A one-dimensional cluster ABCD with contact forces

The real line holds one particle A of mass 1, one particle B of mass 3, one particle C of mass 2 and one particle D of mass 1. H = Σpᵢ²/2mᵢ + Σgᵢⱼδ(xᵢ − xⱼ) over six pairs (ħ = 1), where g(AB) = −2, g(AC) = −3, g(AD) = −4, g(BC) = −1, g(BD) = −2 and g(CD) = 1. Is ABCD stable, and where is the bottom E of its spectrum?

Decimal bounds, including those on the margin of stability, are rounded outwards (lower ones down, upper ones up). Percentages come from the printed bounds.

A pair of reduced mass μ has the cusp exp(−κ|x|), with κ = −μg: κ(AB) = 2 × 3/4 = 3/2, κ(AC) = 3 × 2/3 = 2, κ(AD) = 4 × 1/2 = 2, κ(BC) = 1 × 6/5 = 6/5, κ(BD) = 2 × 3/4 = 3/2 and κ(CD) = −1 × 2/3 = −2/3. So AB is bound at −½ × 3/2 × 2 = −3/2, AC is bound at −½ × 2 × 3 = −3, AD is bound at −½ × 2 × 4 = −4, BC is bound at −½ × 6/5 × 1 = −3/5 and BD is bound at −½ × 3/2 × 2 = −3/2.

Hall–Post: the internal kinetic energy is the sum of the pairs' relative ones with weights (mᵢ + mⱼ)/7, and each weight divides that pair's energy. Dropping the CD repulsion leaves E ≥ −(3/2)/(4/7) − 3/(3/7) − 4/(2/7) − (3/5)/(5/7) − (3/2)/(4/7) = −2709/100 = −27.0900.

Barta: E is at least the least Hψ/ψ of any positive ψ. The product ψ of the six cusps cancels every δ, and decays in each gap at the rate a = Σκ of the pairs spanning it. With vᵢ = −∂ᵢ ln ψ/mᵢ, the twelve orderings up to reflection have
ordering | a | v | Hψ/ψ = −Σ½mv² | probability
ABCD | 11/2, 67/10, 17/6 | −11/2, −2/5, 29/15, 17/6 | −1387/60 | 0.0457
ABDC | 11/2, 67/10, 38/15 | −11/2, −2/5, 25/6, 19/15 | −513/20 | 0.0511
ACBD | 11/2, 121/30, 17/6 | −11/2, 11/15, 2/5, 17/6 | −239/12 | 0.0760
ACDB | 11/2, 121/30, 21/5 | −11/2, 11/15, −1/6, 7/5 | −1117/60 | 0.0512
ADBC | 11/2, 13/3, 38/15 | −11/2, 7/6, 3/5, 19/15 | −359/20 | 0.0791
ADCB | 11/2, 13/3, 21/5 | −11/2, 7/6, 1/15, 7/5 | −75/4 | 0.0477
BACD | 21/5, 67/10, 17/6 | −7/5, −5/2, 29/15, 17/6 | −829/60 | 0.0599
BADC | 21/5, 67/10, 38/15 | −7/5, −5/2, 25/6, 19/15 | −327/20 | 0.0670
BCAD | 21/5, 13/3, 17/6 | −7/5, −1/15, 3/2, 17/6 | −97/12 | 0.0926
BDAC | 21/5, 121/30, 38/15 | −7/5, 1/6, 3/2, 19/15 | −341/60 | 0.1113
CABD | 38/15, 121/30, 17/6 | −19/15, −3/2, 2/5, 17/6 | −419/60 | 0.1649
CBAD | 38/15, 13/3, 17/6 | −19/15, −3/5, 3/2, 17/6 | −437/60 | 0.1535
The least value, in ABDC, proves E ≥ −513/20 = −25.6500. The probabilities go as 1/Πa, and averaging with their unrounded values gives E ≤ −12.7227.

The v need not be a gradient. Squaring ∂ᵢ + mᵢvᵢ proves E ≥ −max Σ½mv² whenever the separation speeds of two neighbours, before and after their exchange, add up to at least −2g: 4 for AB, 6 for AC, 8 for AD, 2 for BC, 4 for BD and −2 for CD. The optimum rounds to this, with v reversed and negated in mirror images.
ordering | v | Σ½mv²
ABCD | −4.29, −0.33, 1.63, 1.99 | 14.00235
ABDC | −3.98, −0.31, 3.22, 0.86 | 13.98815
ACBD | −4.51, 0.35, 0.39, 2.63 | 13.97915
ACDB | −4.68, 0.6, −0.45, 1.31 | 13.9866
ADBC | −4.81, 0.19, 0.66, 1.33 | 14.0084
ADCB | −4.71, 0.91, −0.04, 1.29 | 14.00385
BACD | −1.73, −1.69, 2.07, 2.74 | 13.9561
BADC | −1.66, −1.33, 3.88, 1.21 | 14.00915
BCAD | −1.6, −0.52, 1.72, 4.1 | 13.9946
BDAC | −1.94, −1, 1.79, 2.51 | 14.04755
CABD | −2.34, −1.2, 0.7, 3.76 | 13.9994
CBAD | −1.69, −0.77, 1.33, 4.33 | 14.00435
In CBAD, for instance, CB has 0.92 + 1.08 = 2 with BCAD, BA has 2.1 + 1.9 = 4 with CABD and AD has 3 + 5 = 8 with CBDA. Hence E ≥ −14.04755.

For an upper bound, let the rate in a gap depend freely on the two groups that it separates: a = 4.9 for A–BCD, 4.7 for B–ACD, 3.3 for C–ABD, 3.3 for D–ABC, 6.5 for AB–CD, 4.8 for AC–BD and 4.8 for AD–BC.
ordering | probability, rounded to sum to 1 | v | Σ½mv² | contacts Σga
ABCD | 0.0644 | −4.9, −8/15, 1.6, 3.3 | 20.44 | −9.8 − 6.5 + 3.3 = −13
ABDC | 0.0644 | −4.9, −8/15, 3.2, 1.65 | 20.27 | −9.8 − 13 + 3.3 = −19.5
ACBD | 0.0871 | −4.9, 0.05, 0.5, 3.3 | 17.83 | −14.7 − 4.8 − 6.6 = −26.1
ACDB | 0.0612 | −4.9, 0.05, 0.1, 47/30 | 15.69 | −14.7 + 4.8 − 9.4 = −19.3
ADBC | 0.0871 | −4.9, 0.1, 0.5, 1.65 | 15.11 | −19.6 − 9.6 − 3.3 = −32.5
ADCB | 0.0612 | −4.9, 0.1, 0.05, 47/30 | 15.69 | −19.6 + 4.8 − 4.7 = −19.5
BACD | 0.0671 | −47/30, −1.8, 1.6, 3.3 | 13.31 | −9.4 − 19.5 + 3.3 = −25.6
BADC | 0.0671 | −47/30, −1.8, 3.2, 1.65 | 13.14 | −9.4 − 26 + 3.3 = −32.1
BCAD | 0.0908 | −47/30, −0.05, 1.5, 3.3 | 10.25 | −4.7 − 14.4 − 13.2 = −32.3
BDAC | 0.0908 | −47/30, −0.1, 1.5, 1.65 | 7.534 | −9.4 − 19.2 − 9.9 = −38.5
CABD | 0.1294 | −1.65, −1.5, 0.5, 3.3 | 9.668 | −9.9 − 9.6 − 6.6 = −26.1
CBAD | 0.1294 | −1.65, −0.5, 1.5, 3.3 | 9.668 | −3.3 − 9.6 − 13.2 = −26.1
The unrounded entries give E ≤ −13.3264, and sums of 3, 8 and 24 such functions give −13.3943, −13.4908 and −13.5422 (0.74 s).

Against E ≤ −13.5422, relative gaps are 100% for Hall–Post, 89% for Barta and 3.4% for the unrounded v, whose bound is −13.9980 (20 ms). Dropping the CD repulsion lowers that to −15.392. Uncertified, the optimum's multipliers (and the trial state) give probability 0.104 (0.119) to CABD, 0.107 (0.118) to CBAD and 0.107 (0.095) to ACBD, the trial state's three likeliest orderings, while ⟨δ⟩ is 2.60 (2.52) for AB, 2.52 (2.40) for AC, 2.46 (2.38) for AD, 2.05 (2.21) for BC, 2.24 (2.27) for BD and 1.16 (1.39) for CD.

The same bound on the fragments gives thresholds of at least −9.2513 for C + ABD, at least −6.8588 for B + ACD, at least −6.7101 for D + ABC, −23/5 for AD + BC, −9/2 for AC + BD, at least −1.7323 for A + BCD and −3/2 for AB + CD. So ABCD is stable, by at least 4.2909, or about 32% of |E|.